3 spin-polarized fermions with Coulomb and linear forces in 3D

In the 3D continuum (ħ = 1), 3 spin-polarized fermions have H = Σ pᵢ²/2 + Σ (−1/rᵢⱼ + 2rᵢⱼ), with 3 pairs. Bound the lowest energy E at zero total momentum.

Final and intermediate bounds are rounded outwards (lower ones down, upper ones up), with their coefficients rounded in the safe direction. Gaps come from the printed numbers.

1. Hall and Post's identity. At zero total momentum Σ pᵢ² = Σ (pᵢ − pⱼ)²/3, so H is 2/3 of a sum over pairs of h = −∇² − 3/(2r) + 3r. All 3 pairs are odd in r.

2. A Coulomb envelope. Positive powers of r are convex in 1/r, so they lie above their tangents, and −∇² − g/r ≥ −g²/(2ℓ + 2)² at angular momentum ℓ.
Touching at r = 1.3, h ≥ −∇² + 7.8 − 6.57/r ≥ 7.8 − 6.57²/16 ≥ 5.1021 for odd pairs.
So E ≥ 2·5.1021 ≥ 10.204.

3. Local energies. If φu > 0 and Q = r(h − ε)(φu)/φ ≥ 0, then h ≥ ε at that angular momentum, by Barta's inequality. The polynomial u is the series solution of Q = 0, cut off and rounded down.
Odd pairs are lowest at ℓ = 1.
ε = 5.3, φ = r·exp(−2r): Q = −ru″ − (4 − 4r)u′ + (6.5 − 9.3r + 3r²)u.
Then u = 1 + 1.6r gives Q ≥ 0.1 + 7.5r − 11.9r² + 4.8r³ ≥ 0, as 11.9² ≤ 4·7.5·4.8.
ε = 5.64, φ = r·exp(−3r): Q = −ru″ − (4 − 6r)u′ + (10.5 − 14.64r + 3r²)u.
Then u = 1 + 2.62r + 2.85r² + 1.59r³ gives Q ≥ 0.02 + 0.09r + 0.1482r² + 11.45r³ − 14.73r⁴ + 4.77r⁵ ≥ 0, as 14.73² ≤ 4·11.45·4.77.
ε = 5.72, φ = r·exp(−3.3r): Q = −ru″ − (4 − 6.6r)u′ + (11.7 − 16.61r + 3r²)u.
Then u = 1 + 2.925r + 3.691r² + 2.573r³ + 1.018r⁴ gives Q ≥ 0.0075r + 0.00765r² + 0.01299r³ + 7.1212r⁴ − 9.1900r⁵ + 3.054r⁶ ≥ 0, as 9.1900² ≤ 4·7.1212·3.054.
ε = 5.79, φ = r·exp(−4r): Q = −ru″ − (4 − 8r)u′ + (14.5 − 21.79r + 3r²)u.
Then u = 1 + 3.625r + 5.977r² + 5.906r³ + 3.857r⁴ + 1.714r⁵ + 0.5016r⁶ gives Q ≥ 0.0025r + 0.00175r² + 0.02117r³ + 0.02976r⁴ + 0.00057r⁵ + 5.5729r⁶ − 5.7879r⁷ + 1.5048r⁸ ≥ 0, as 5.7879² ≤ 4·5.5729·1.5048.
The first polynomial gives E ≥ 2·5.3 = 10.6, and the last E ≥ 2·5.79 = 11.58.

4. A trial state. Fill the unit oscillator's orbitals, labelled by Cartesian quanta: (0,0,0) (1,0,0) (0,1,0) for all spins parallel. The pair distribution follows from the form factors ⟨a|e^(ik·r)|b⟩, quoted without e^(−x/2), where x = k²/2. Each mode contributes the Laguerre polynomial Lₙ(y) on the diagonal, and the squared modulus (m!/n!)y^(n−m)[Lₘ^(n−m)(y)]² between m < n quanta, with y half the square of that component of k. The squared form factors between different orbitals average to x/3 for (0,0,0)(1,0,0), (0,0,0)(0,1,0); x²/15 for (1,0,0)(0,1,0).
Averaged over directions, the square of the diagonal form factors' sum is 9 − 4x + 8x²/15.
Exchange removes the sum of all squared moduli, 3 + 8x²/15.
Halving the rest, Σ⟨e^(ik·rᵢⱼ)⟩ = (3 − 2x)e^(−x). By Fourier transformation, xʲe^(−x) adds to ⟨rˢ⟩ the Gaussian's value times (−s/2)(1 − s/2)…(j − 1 − s/2).
In Σ⟨1/rᵢⱼ⟩ the powers of x count as 1, 1/2 times √(2/π), which gives (3 − 1)·√(2/π) ≥ 1.5957.
In Σ⟨rᵢⱼ⟩ the powers of x count as 1, −1/2 times 2√(2/π), which gives (3 + 1)·2√(2/π) ≤ 6.3831.
No particle can lose a quantum, so the centre of mass is in its ground state, and the relative motion has the oscillator energy 2 + 3 = 5, half of it kinetic.

5. The upper bound. Stretching that state by t gives ⟨H⟩ ≤ 5/(2t²) − 1.5957/t + 12.767t. At t = 0.67, E ≤ 11.742.

Result: 11.58 ≤ E ≤ 11.742. Relative to the trial state's kinetic energy, (5/2)/0.67² ≈ 5.57, the gaps are 27.6% (Coulomb envelope), 20.5% (first polynomial) and 2.9% (last polynomial). The pair's numerical solution, which guided each ε, would give 11.662 (uncertified).

Second case. 3 spin-polarized fermions have H = Σ pᵢ²/2 + Σ (−1/rᵢⱼ + 5rᵢⱼ), with 3 pairs.

1. Hall and Post's identity. At zero total momentum Σ pᵢ² = Σ (pᵢ − pⱼ)²/3, so H is 2/3 of a sum over pairs of h = −∇² − 3/(2r) + 15r/2. All 3 pairs are odd in r.

2. A Coulomb envelope.
Touching at r = 0.96, h ≥ −∇² + 14.4 − 8.412/r ≥ 14.4 − 8.412²/16 ≥ 9.9773 for odd pairs.
So E ≥ 2·9.9773 ≥ 19.954.

3. Local energies.
Odd pairs are lowest at ℓ = 1.
ε = 10.3, φ = r·exp(−3r): Q = −ru″ − (4 − 6r)u′ + (10.5 − 19.3r + 7.5r²)u.
Then u = 1 + 2.6r gives Q ≥ 0.1 + 23.6r − 42.7r² + 19.5r³ ≥ 0, as 42.7² ≤ 4·23.6·19.5.
ε = 10.8, φ = r·exp(−3.4r): Q = −ru″ − (4 − 6.8r)u′ + (12.1 − 22.36r + 7.5r²)u.
Then u = 1 + 3.02r + 3.47r² gives Q ≥ 0.02 + 0.018r + 29.15r² − 54.94r³ + 26.02r⁴ ≥ 0, as 54.94² ≤ 4·29.15·26.02.
ε = 11.0, φ = r·exp(−4r): Q = −ru″ − (4 − 8r)u′ + (14.5 − 27r + 7.5r²)u.
Then u = 1 + 3.62r + 5.44r² + 4.20r³ gives Q ≥ 0.02 + 0.05r + 0.08r² + 41.97r³ − 72.6r⁴ + 31.5r⁵ ≥ 0, as 72.6² ≤ 4·41.97·31.5.
ε = 11.14, φ = r·exp(−4.4r): Q = −ru″ − (4 − 8.8r)u′ + (16.1 − 30.5r + 7.5r²)u.
Then u = 1 + 4.025r + 6.972r² + 6.649r³ + 3.575r⁴ gives Q ≥ 0.0025r + 0.0119r² + 0.024r³ + 32.893r⁴ − 59.17r⁵ + 26.812r⁶ ≥ 0, as 59.17² ≤ 4·32.893·26.812.
The first polynomial gives E ≥ 2·10.3 = 20.6, and the last E ≥ 2·11.14 = 22.28.

4. A trial state. As in the last case.

5. The upper bound. Stretching that state by t gives ⟨H⟩ ≤ 5/(2t²) − 1.5957/t + 31.916t. At t = 0.51, E ≤ 22.761.

Result: 22.28 ≤ E ≤ 22.761. Relative to the trial state's kinetic energy, (5/2)/0.51² ≈ 9.61, the gaps are 29.2% (Coulomb envelope), 22.5% (first polynomial) and 5.0% (last polynomial). The pair's numerical solution would give 22.646 (uncertified).

Third case. 3 spin-polarized fermions have H = Σ pᵢ²/2 + Σ (−1/rᵢⱼ + 12rᵢⱼ), with 3 pairs.

1. Hall and Post's identity. At zero total momentum Σ pᵢ² = Σ (pᵢ − pⱼ)²/3, so H is 2/3 of a sum over pairs of h = −∇² − 3/(2r) + 18r. All 3 pairs are odd in r.

2. A Coulomb envelope.
Touching at r = 0.73, h ≥ −∇² + 26.28 − 11.0922/r ≥ 26.28 − 11.0922²/16 ≥ 18.590 for odd pairs.
So E ≥ 2·18.590 = 37.18.

3. Local energies.
Odd pairs are lowest at ℓ = 1.
ε = 19.3, φ = r·exp(−3.4r): Q = −ru″ − (4 − 6.8r)u′ + (12.1 − 30.86r + 18r²)u.
Then u = 1 + 3.0r gives Q ≥ 0.1 + 25.8r − 74.6r² + 54r³ ≥ 0, as 74.6² ≤ 4·25.8·54.
ε = 20.0, φ = r·exp(−4.5r): Q = −ru″ − (4 − 9r)u′ + (16.5 − 40.25r + 18r²)u.
Then u = 1 + 4.1r + 6.4r² gives Q ≥ 0.1 + 0.3r + 73.7r² − 184r³ + 115r⁴ ≥ 0, as 184² ≤ 4·73.7·115.
ε = 20.4, φ = r·exp(−5.2r): Q = −ru″ − (4 − 10.4r)u′ + (19.3 − 47.44r + 18r²)u.
Then u = 1 + 4.8r + 9.5r² + 9.5r³ gives Q ≥ 0.1 + 0.12r + 0.238r² + 115r³ − 280r⁴ + 171r⁵ ≥ 0, as 280² ≤ 4·115·171.
ε = 20.6, φ = r·exp(−6r): Q = −ru″ − (4 − 12r)u′ + (22.5 − 56.6r + 18r²)u.
Then u = 1 + 5.625r + 13.74r² + 18.80r³ + 15.12r⁴ gives Q ≥ 0.0625r + 0.135r² + 0.006r³ + 249.2r⁴ − 517.40r⁵ + 272.16r⁶ ≥ 0, as 517.40² ≤ 4·249.2·272.16.
The first polynomial gives E ≥ 2·19.3 = 38.6, and the last E ≥ 2·20.6 = 41.2.

4. A trial state. As in the last case.

5. The upper bound. Stretching that state by t gives ⟨H⟩ ≤ 5/(2t²) − 1.5957/t + 76.598t. At t = 0.39, E ≤ 42.22.

Result: 41.2 ≤ E ≤ 42.22. Relative to the trial state's kinetic energy, (5/2)/0.39² ≈ 16.4, the gaps are 30.7% (Coulomb envelope), 22.1% (first polynomial) and 6.2% (last polynomial). The pair's numerical solution would give 42.04 (uncertified).